Temple's bound with a proved gap for a C₈H₆ cation with two triangles in the Hubbard model

The neutral parent is C₈H₆, with the SMILES C=CC1=CC1=C1C=C1. Its eight carbons, numbered in that order, have one π orbital each, and the nine bonds are 1–2–…–8, 3–5 and 6–8. The Hamiltonian is H = −t Σ hᵢⱼ + U Σ nᵢ↑nᵢ↓, where hᵢⱼ = Σσ (c†ᵢσ cⱼσ + h.c.) hops along a bond. Here t = 1 and U = 1, so energies are in units of t.

With seven π electrons and total spin 1/2, this finite lattice model has 2,352 multiplets, with energies E₀ ≤ E₁ ≤ …. We bound E₀ from both sides, using only products of the Hamiltonian with vectors.

Bounds are rounded outwards: lower ones (including Temple's ρ) down, and upper ones (the mean energies) up. Differences and percentages come from the printed numbers.

Temple's inequality says that a state with mean energy m and variance σ² gives E₀ ≥ m − σ²/(ρ − m), provided that m < ρ ≤ E₁. It follows from ⟨(H − E₀)(H − ρ)⟩ ≥ 0. A Ritz value for E₁ is an upper bound, so it can't serve as ρ. But the repulsion is positive, so no level Eⱼ falls as U grows, and at U = 0 all are known. The Hückel levels are −2.4909, −1.8794, −1, 0.3473, 0.6566, 1, 1.5321 and 1.8342. Listing their occupations from the lowest up, the free doublets begin:

level | occupations | energy
E₀ | 2221 | −10.3933
E₁ | 22201 | −10.0840
E₂ | 222001 | −9.7406
E₃ | 2220001 | −9.2085
E₄ | 2212 | −9.0460
E₅ | 22200001 | −8.9064
E₆–E₇ | 22111 | −8.7367
E₈ | 22102 | −8.4274

The free E₁ gives ρ = −10.084, but at U = 1 the best trial state has m = −8.998327, which is above it. So start from E₈ ≥ −8.428 and raise U in steps, with the start and the steps planned from the numerical low spectrum up to the final U. Eⱼ ≥ x means that at most j levels lie below x, so finding i of them in a window under x leaves at most j − i below the window, there and at all larger U. Residuals verify each value to 10⁻⁴ (0.04 s in all, without the planning).

U | known | eigenvalues found below that | conclusion
0.15 | E₈ ≥ −8.428 | −8.4958, −8.5153 | E₆ ≥ −8.516
0.25 | E₆ ≥ −8.516 | −8.5292 | E₅ ≥ −8.530
0.35 | E₅ ≥ −8.530 | −8.5440, −8.6856 | E₃ ≥ −8.686
0.75 | E₃ ≥ −8.686 | −8.7116 | E₂ ≥ −8.712
0.95 | E₂ ≥ −8.712 | −8.7470 | E₁ ≥ −8.748

So ρ = −8.748 is valid at U = 1, whereas such a chain from E₅ or E₆ is estimated to end near −9.08 or −9.01. The trial states are Lanczos vectors grown from the free ground doublet, which has Σ⟨nᵢ↑nᵢ↓⟩ = 0.2606 + 0.2803 + 2×0.1877 + 0.1171 + 0.2202 + 2×0.1357 = 1.5250, and so m ≈ −10.3933 + 1×1.5250. The tridiagonal matrix begins with −8.87, −3.30, −2.40, −0.15, −0.20 on its diagonal and 0.79, 1.98, 3.36, 4.23 beside it. Lehmann's bound is Temple's for the vector of the same Krylov space that makes it highest. Widths are shares of the 0.130 that m gains in all.

Lanczos steps | m ≥ E₀ | σ² | ρ − m | Temple | width | Lehmann | width
0 | −8.868 | 0.626 | 0.120 | −14.1 | 4025% | −14.1 | 4025%
1 | −8.978 | 0.0743 | 0.230 | −9.31 | 255% | −9.27 | 225%
2 | −8.991 | 0.0238 | 0.243 | −9.089 | 75% | −9.063 | 55%
3 | −8.99443 | 0.00877 | 0.24643 | −9.031 | 28% | −9.018 | 18%
4 | −8.9958 | 0.00452 | 0.2478 | −9.015 | 15% | −9.0058 | 7.7%
6 | −8.99694 | 0.00179 | 0.24894 | −9.0042 | 5.6% | −8.9998 | 2.2%
8 | −8.99756 | 0.00166 | 0.24956 | −9.0043 | 5.2% | −8.9988 | 0.95%
10 | −8.99813 | 0.000886 | 0.25013 | −9.0017 | 2.7% | −8.99858 | 0.35%
12 | −8.998297 | 0.000145 | 0.250297 | −8.99888 | 0.45% | −8.99846 | 0.13%
15 | −8.998327 | 0.0000104 | 0.250327 | −8.998369 | 0.032% | −8.998348 | 0.016%

Taking E₀ ≈ −8.998327, after one step the upper bound is off by 0.020 and Temple's by 0.31. The inequality allows the admixed states to sit at ρ, 0.250 above E₀, while their typical excitation energy σ²/(m − E₀) is 0.0743/0.020 ≈ 3.7. The numerical E₁ ≈ −8.683 in place of ρ would narrow Temple's last bracket by a factor of 1.26. Temple's last bound is −8.998369, and Lehmann's best gives −8.998348 ≤ E₀ ≤ −8.998327. This doublet is nondegenerate, with the next at least 0.250327 higher.